Cutting a C₂₀H₁₄ hydrocarbon with four hexagons into fragments: lower bounds in the extended Hubbard model

The molecule is C₂₀H₁₄, with the SMILES C=CC1=CC2=C3C(=CC4=CC=CC=C42)C=CC=C3C1=C. Its 20 carbons, numbered in that order, have one π orbital each, and the 23 bonds are 1–2–…–14, 15–16–17–18–19–20, 3–19, 5–14, 6–18, 7–15 and 9–14. The Hamiltonian is H = −t Σ hᵢⱼ + U Σ nᵢ↑nᵢ↓ + V Σ (nᵢ − 1)(nⱼ − 1), where hᵢⱼ = Σσ (c†ᵢσ cⱼσ + h.c.) hops along a bond. Here t = 1, U = 4 and V = 1 on the bonds, so energies are in units of t.

We bound E₀, the lowest energy of this finite lattice model with 20 π electrons, using interacting pieces of at most six atoms.

Bounds are rounded outwards (lower ones down, upper ones up). Gaps and percentages come from the printed numbers.

From above, the best determinant found, which breaks spin symmetry with |n↑ − n↓| up to 0.82, gives −12.990 and a matrix-product state of bond dimension 300 gives E₀ ≤ −15.025, with a hopping energy of −23.7. For a lower bound, put xᵢ = nᵢ − 1 and qᵢ = xᵢ²/2. Since Σxᵢ = 0, the on-site terms equal 4Σqᵢ. If H is cut into pieces, E₀ is at least the sum of their lowest eigenvalues, each taken over all electron numbers N and spins S (Anderson's bound).

Start with the bonds. Each term is shared equally among those of the 23 pieces that contain it. Like pieces share a row.

piece | how many | N, S | energy ≥
−h₁₂ + 4q₁ + 2q₂ + x₁x₂ | 1 | 2, 0 | −1.2361
−h₂₃ + 2q₂ + (4/3)q₃ + x₂x₃ | 9 | 2, 0 | −1.6943
−h₃,₁₉ + (4/3)(q₃ + q₁₉) + x₃x₁₉ | 7 | 2, 0 | −1.8403
−h₁₀,₁₁ + 2(q₁₀ + q₁₁) + x₁₀x₁₁ | 5 | 2, 0 | −1.5616
−h₁₉,₂₀ + (4/3)q₁₉ + 4q₂₀ + x₁₉x₂₀ | 1 | 2, 0 | −1.3334

So E₀ ≥ −1.2361 − 9×1.6943 − 7×1.8403 − 5×1.5616 − 1.3334 = −38.5083. The pieces' ground states disagree: ⟨q₁₉⟩ is 0.154 in {19, 20} but 0.229 in {18, 19} (the trial state has 0.151). Moving a little of a term to the piece where it contributes the higher energy raises the sum.

The next table tunes the shares, then adds a free-electron piece that spans the whole graph (its minimum is −Σ|one-electron levels|), and then lets overlapping pieces trade terms Sᵢ·Sⱼ, xᵢxⱼ and longer hops that cancel in the sum. A piece that lies inside a larger one is dropped. A linking piece is a bond that those rings miss, with its neighbours if that makes at most six.

pieces | how many | atoms in each | equal | tuned | free piece | trades | gap/hopping energy | seconds
bonds | 23 | 2 | −38.51 | −38.28 | −24.82 | −24.82 | 41% | 1.6
stars (an atom and its neighbours) | 18 | 3–4 | −21.26 | −18.04 | −18.04 | −17.92 | 12% | 2.6
connected triples | 34 | 3 | −24.33 | −21.58 | −20.14 | −20.05 | 21% | 5.1
hexagons with linking pieces | 6 | 4–6 | −19.83 | −18.92 | −18.23 | −18.14 | 13% | 9.1
connected sets of four | 59 | 4 | −24.34 | −17.79 | −17.79 | −17.26 | 9.4% | 74
bonds with all their neighbours | 21 | 4–6 | −21.08 | −17.31 | −17.31 | −16.53 | 6.4% | 45

For the bonds with all their neighbours, the three steps remove 62%, 0% and 13% of the equal shares' gap. The stars end above the hexagons with linking pieces, although the latter have up to six atoms.

Here is a whole certificate on the hexagons with linking pieces, with the shares from the column “free piece” rounded. A piece's slack is its mean in the trial state less its bound.

piece | copies | N, S | energy ≥ | slack
−(h₁₂ + h₂₃) − 0.5h₃₄ − 0.4h₃,₁₉ + 4(q₁ + q₂) + 3.9q₃ + 0.6q₄ + x₁x₂ + x₂x₃ + 0.8x₃x₄ + 0.6x₃x₁₉ | 1 | 4, 0 or 6, 0 | −2.112 | 0.159
−0.5h₃₄ − 0.6h₄₅ − 0.3h₅₆ − 0.2h₆,₁₈ + 0.1q₃ + 3.4q₄ + 2.5q₅ + 1.5q₆ + 0.8q₁₈ − 0.1q₁₉ + 0.2(x₃x₄ + x₁₈x₁₉) − 0.1x₃x₁₉ + x₄x₅ + 0.8x₅x₆ + 0.3x₆x₁₈ | 1 | 5, 1/2 or 7, 1/2 | −1.144 | 0.493
−0.6h₃,₁₉ − 0.7h₁₈,₁₉ − h₁₉,₂₀ + 0.5q₁₈ + 4.1q₁₉ + 4q₂₀ + 0.5x₃x₁₉ + 0.8x₁₈x₁₉ + x₁₉x₂₀ | 1 | 4, 1 | −1.648 | 0.203
−0.2(h₅₆ + h₅,₁₄ + h₆₇) − 0.6(h₇₈ + h₈₉) − 0.3h₉,₁₄ + 1.5q₅ + 0.7q₆ + 1.7q₇ + 4q₈ + 1.8(q₉ + q₁₄) + 0.2x₅x₆ + x₅x₁₄ + x₇x₈ + x₈x₉ + 0.3(x₆x₇ + x₉x₁₄) | 1 | 6, 0 | −1.377 | 0.620
−0.3(h₆₇ + h₆,₁₈) − 0.7(h₇,₁₅ + h₁₇,₁₈) − (h₁₅,₁₆ + h₁₆,₁₇) + 1.8q₆ + 2.3q₇ + 4(q₁₅ + q₁₆ + q₁₇) + 2.7q₁₈ + 0.7(x₆x₇ + x₆x₁₈) + x₇x₁₅ + x₁₅x₁₆ + x₁₆x₁₇ + x₁₇x₁₈ | 1 | 6, 0 | −2.720 | 0.542
−0.7h₉,₁₀ − 0.2h₉,₁₄ − (h₁₀,₁₁ + h₁₁,₁₂) − 0.9h₁₂,₁₃ − 0.6h₁₃,₁₄ + 2.2(q₉ + q₁₄) + 4(q₁₀ + q₁₁ + q₁₂ + q₁₃) + x₉x₁₀ + x₁₀x₁₁ + x₁₁x₁₂ + x₁₂x₁₃ + x₁₃x₁₄ + 0.7x₉x₁₄ | 1 | 6, 0 | −3.041 | 0.436
−0.4(h₄₅ + h₇₈ + h₈₉ + h₁₃,₁₄) − 0.5(h₅₆ + h₆₇ + h₆,₁₈ + h₉,₁₄) − 0.8h₅,₁₄ − 0.3(h₇,₁₅ + h₉,₁₀ + h₁₇,₁₈ + h₁₈,₁₉) − 0.1h₁₂,₁₃ | 1 | free | −6.300 | 0.862

So E₀ ≥ −2.112 − 1.144 − 1.648 − 1.377 − 2.720 − 3.041 − 6.300 = −18.342. The slacks add up to 3.315, which is this certificate's gap up to rounding, and 26% of that lies in the free piece. The best entry in the table of all the cuts gives −16.53 ≤ E₀ ≤ −15.025.